The scattering parameter of the potential e^(−r²) − e^(−4r²) in four dimensions, ℓ = 0, bounded by its Born series

In the continuum in four dimensions, H = −∇² + g v(r) (ħ = 1, mass ½), with v(r) = e^(−r²) − e^(−4r²). At zero energy and ℓ = 0 the radial function R approaches 1 − a/r². How tightly do N Born terms confine a at g = 100 and g = −6.4, and what changes with ℓ = 1?

Bounds are rounded outwards (lower ones down, upper ones up), as is the limit on the eigenvalues x, but coefficients in formulas go to the nearest. Percentages, except shares of μ, come from the printed numbers.

In the Born series a = m₀g − m₁g² + m₂g³ − …, each order inserts v and the zero-energy Green function 1/(2 max(r, s)²) once more. Piecewise Taylor polynomials enclose these nested integrals in 0.1 s:

m₀ = ∫ r³ v dr/2 = 15/64 = 0.234375
m₁ ≈ 0.02548828, m₂ ≈ 0.003110063, m₃ ≈ 0.0003863326, m₄ ≈ 0.00004815300, m₅ ≈ 6.005958×10⁻⁶, m₆ ≈ 7.492086×10⁻⁷

These are moments of a positive measure μ on the eigenvalues x of the Birman–Schwinger kernel K = √v (−∇²)⁻¹ √v, and a = ∫ g dμ/(1 + gx). Here Tr K = 3/16 = 0.1875 and Tr K² ≈ 0.016436, which exceeds each x², so 0 < x < 1/7.8. For g > −7.8, Jensen's inequality for dμ shows that 0.234375g/(1 + 0.108750g) is below a for repulsion and above it for attraction. For x dμ it gives a ≤ 0.234375g − 0.0254883g²/(1 + 0.122019g). For (1 − 7.8x)dμ, whose mean is (m₁ − 7.8m₂)/(m₀ − 7.8m₁) ≈ 0.0345774, it gives a ≥ 0.0487013g/(1 + 0.0345774g) + 0.185674g/(1 + 5g/39). With m₀m₂ − m₁² ≈ 0.000079268, m₀m₃ − m₁m₂ ≈ 0.000011277 and m₁m₃ − m₂² ≈ 1.7447×10⁻⁷, the two-point Gauss rule sharpens the first formula to (0.234375g + 0.00785341g²)/(1 + 0.142258g + 0.00220095g²). Decimals are shown rounded, while these formulas, the Born sums and the bounds use unrounded ones. The tables use such rules for N moments, fixing nodes at the ends of the range as needed (Radau, Lobatto), and gaps are relative to a as found by direct integration.

At g = 100 the series diverges, its radius being below m₀/m₁ ≈ 9.195:
N | Born sum | lower | upper | gap
1 | 23.44 | 1.69 | 23.5 | 754%
2 | −231.4 | 1.97 | 5.00 | 105%
3 | 2879 | 2.43 | 4.14 | 59%
4 | −35750 | 2.73 | 3.71 | 34%
5 | 445800 | 2.76 | 2.974 | 7.4%
6 | −5560000 | 2.880 | 2.963 | 2.9%
7 | 6.936×10⁷ | 2.882 | 2.8960 | 0.48%
Direct integration (uncertified) gives 2.8925, so the upper bound has 83% of the slack at N = 4.

At g = −6.4 the sector has no bound state, since 6.4 < 7.8:
N | Born sum | lower | upper | gap
1 | −1.500 | −8.36 | −1.50 | 104%
2 | −2.544 | −7.32 | −4.93 | 36%
3 | −3.359 | −7.03 | −6.26 | 12%
4 | −4.007 | −6.86 | −6.557 | 4.6%
5 | −4.524 | −6.620 | −6.57081 | 0.75%
6 | −4.937 | −6.5748 | −6.571573 | 0.049%
7 | −5.267 | −6.571666 | −6.57159002 | 0.0012%
Direct integration (uncertified) gives −6.57159050, so the four-term sum misses by 39% and the Gauss rule by 0.22%.

With ℓ = 1, R approaches r − a/r³:
m₀ = ∫ r⁵ v dr/4 = 63/256 ≈ 0.2460938
m₁ ≈ 0.007218018, m₂ ≈ 0.0002989171, m₃ ≈ 0.00001341310
Now Tr K = 3/32 = 0.09375 and Tr K² ≈ 0.0025392, so 0 < x < 1/19.8. For g > −19.8, 0.137454g/(1 + 0.0125945g) + 0.108640g/(1 + 5g/99) ≤ a ≤ 0.246094g − 0.00721802g²/(1 + 0.0414126g). At g = 100 that is 7.87 ≤ a ≤ 10.57, around the integrated 8.86, a gap of 30% instead of 59%. The Gauss rule (0.246094g + 0.00589162g²)/(1 + 0.0532709g + 0.000347808g²) gives a ≥ 8.51. Numerically, the largest x is 1/21.51 instead of 1/8.016, and its share of μ 53% instead of 85%.